Effective mass along ∇x from the ground state's density, in a rectangular lattice with plane group pm

In the infinite continuum, H = −∇² + (∇²√ρ)/√ρ has ground state √ρ, where

ρ = 1 + 0.4 C₁ − 0.25 C₂ − 0.5 C₃
C₁ = cos y
C₂ = cos x
C₃ = cos x sin y

The coordinates are the phases of the reciprocal basis vectors, in which ∇² = ∂x² + 0.75∂y². For small k along ∇x the lowest band is φ|k|². Bound φ = m/m*, which is also a mean-field condensate's superfluid fraction at this density.

Bounds are rounded outwards (lower ones down, upper ones up). Percentages come from the printed numbers.

For periodic u, the state √ρ exp(iκ(x + u)) has energy κ²J, where J = ⟨ρ|∇(x + u)|²⟩ is a mean over the cell. The best u is exact to order κ², so φ = min J. Subdividing the cell proves 0.1 ≤ ρ ≤ 1.9, so φ ≥ 0.1. By Cauchy–Schwarz, any conserved current also gives a lower bound. A uniform one gives φ ≥ 1/⟨1/ρ⟩ ≥ 0.74, and straight streamlines (Leggett) the mean of each line's harmonic mean, φ ≥ 0.88. At fixed x, ρ averages to 1 − 0.25 cos x, so the best u(x) gives the harmonic mean of that, φ ≤ 0.969.

Any u has a residual r = ∇·ρ∇(x + u), and correcting it would lower J by exactly ⟨r (−∇·ρ∇)⁻¹ r⟩. Replacing ρ there by its extremes puts the minimum between J − R/0.1 and J − R/1.9, where R = ⟨r (−∇²)⁻¹ r⟩. These seven waves are needed, with −∇²f = tf:

wave | t | mean square
f₁ = sin x | 1 | 1/2
f₂ = sin x sin y | 1.75 | 1/4
f₃ = sin x cos y | 1.75 | 1/4
f₄ = sin 2x | 4 | 1/2
f₅ = sin x sin 2y | 4 | 1/4
f₆ = sin 2x sin y | 4.75 | 1/4
f₇ = sin 2x cos 2y | 7 | 1/4

∇x·∇C₁ = 0, ∇x·∇C₂ = −f₁ and ∇x·∇C₃ = −f₂. So u = 0 has r = 0.25 f₁ + 0.5 f₂ and R = 0.25²×(1/2)/1 + 0.5²×(1/4)/1.75 ≈ 0.06696, giving 0.330 ≤ φ ≤ 0.965, which gains nothing from below. Next vary u in f₁ and f₂.

−∇·(C₁∇f₁) = f₃
−∇·(C₂∇f₁) = f₄
−∇·(C₃∇f₁) = f₆
−∇·(C₁∇f₂) = (5/4) f₅
−∇·(C₂∇f₂) = (11/8) f₆
−∇·(C₃∇f₂) = (1/2) f₄ − (7/8) f₇

With coefficients c₁ and c₂, J = 1 − 0.25 c₁ − 0.25 c₂ + 0.5 c₁² + 0.4375 c₂². Near its minimum, u = 0.25 f₁ + 0.29 f₂ has J ≈ 0.9330 and
r = −0.0075 f₂ − 0.1 f₃ + 0.135 f₄ − 0.145 f₅ + 0.2246875 f₆ − 0.126875 f₇.
Then R ≈ 0.00826 (its largest parts being 32% from f₆, 28% from f₄ and 17% from f₃), so 0.850 ≤ φ ≤ 0.929. The best u has the symmetry of ∇x·∇ρ, and all such waves up to a cutoff give:

symmetrized waves in u | J ≤ | φ ≥ | φ ≤ | width/(1 − φ) | time
3 with t ≤ 1.75 | 0.932 | 0.861 | 0.928 | 85% | 0.7 ms
8 with t ≤ 4.75 | 0.924 | 0.906 | 0.923 | 21% | 0.7 ms
19 with t ≤ 12 | 0.9215 | 0.9188 | 0.9213 | 3.2% | 0.6 ms
43 with t ≤ 27.75 | 0.92096 | 0.92061 | 0.92094 | 0.42% | 0.9 ms
95 with t ≤ 55.75 | 0.920887 | 0.920871 | 0.920886 | 0.019% | 1 ms
213 with t ≤ 124 | 0.92088280 | 0.92088258 | 0.92088279 | 0.00027% | 3 ms

So 1.08591452 ≤ m*/m ≤ 1.08591478. Second order in ρ − 1 gives 1 − 0.06696, which is provably too high, by about 15% of 1 − φ. Along ∇y, φ lies in [0.8789, 0.8790], so that direction is heavier.

Changing the modulation gives:

ρ | second order | certified φ
1 + 0.2 C₁ − 0.125 C₂ − 0.25 C₃ | 0.9833 | [0.9827, 0.9828]
1 − 0.25 C₂ − 0.5 C₃ | 0.9330 | [0.9260, 0.9261]
1 + 0.4 C₁ − 0.5 C₃ | 0.9643 | [0.9613, 0.9614]
1 + 0.4 C₁ − 0.25 C₂ | 0.9688 | [0.9664, 0.9665]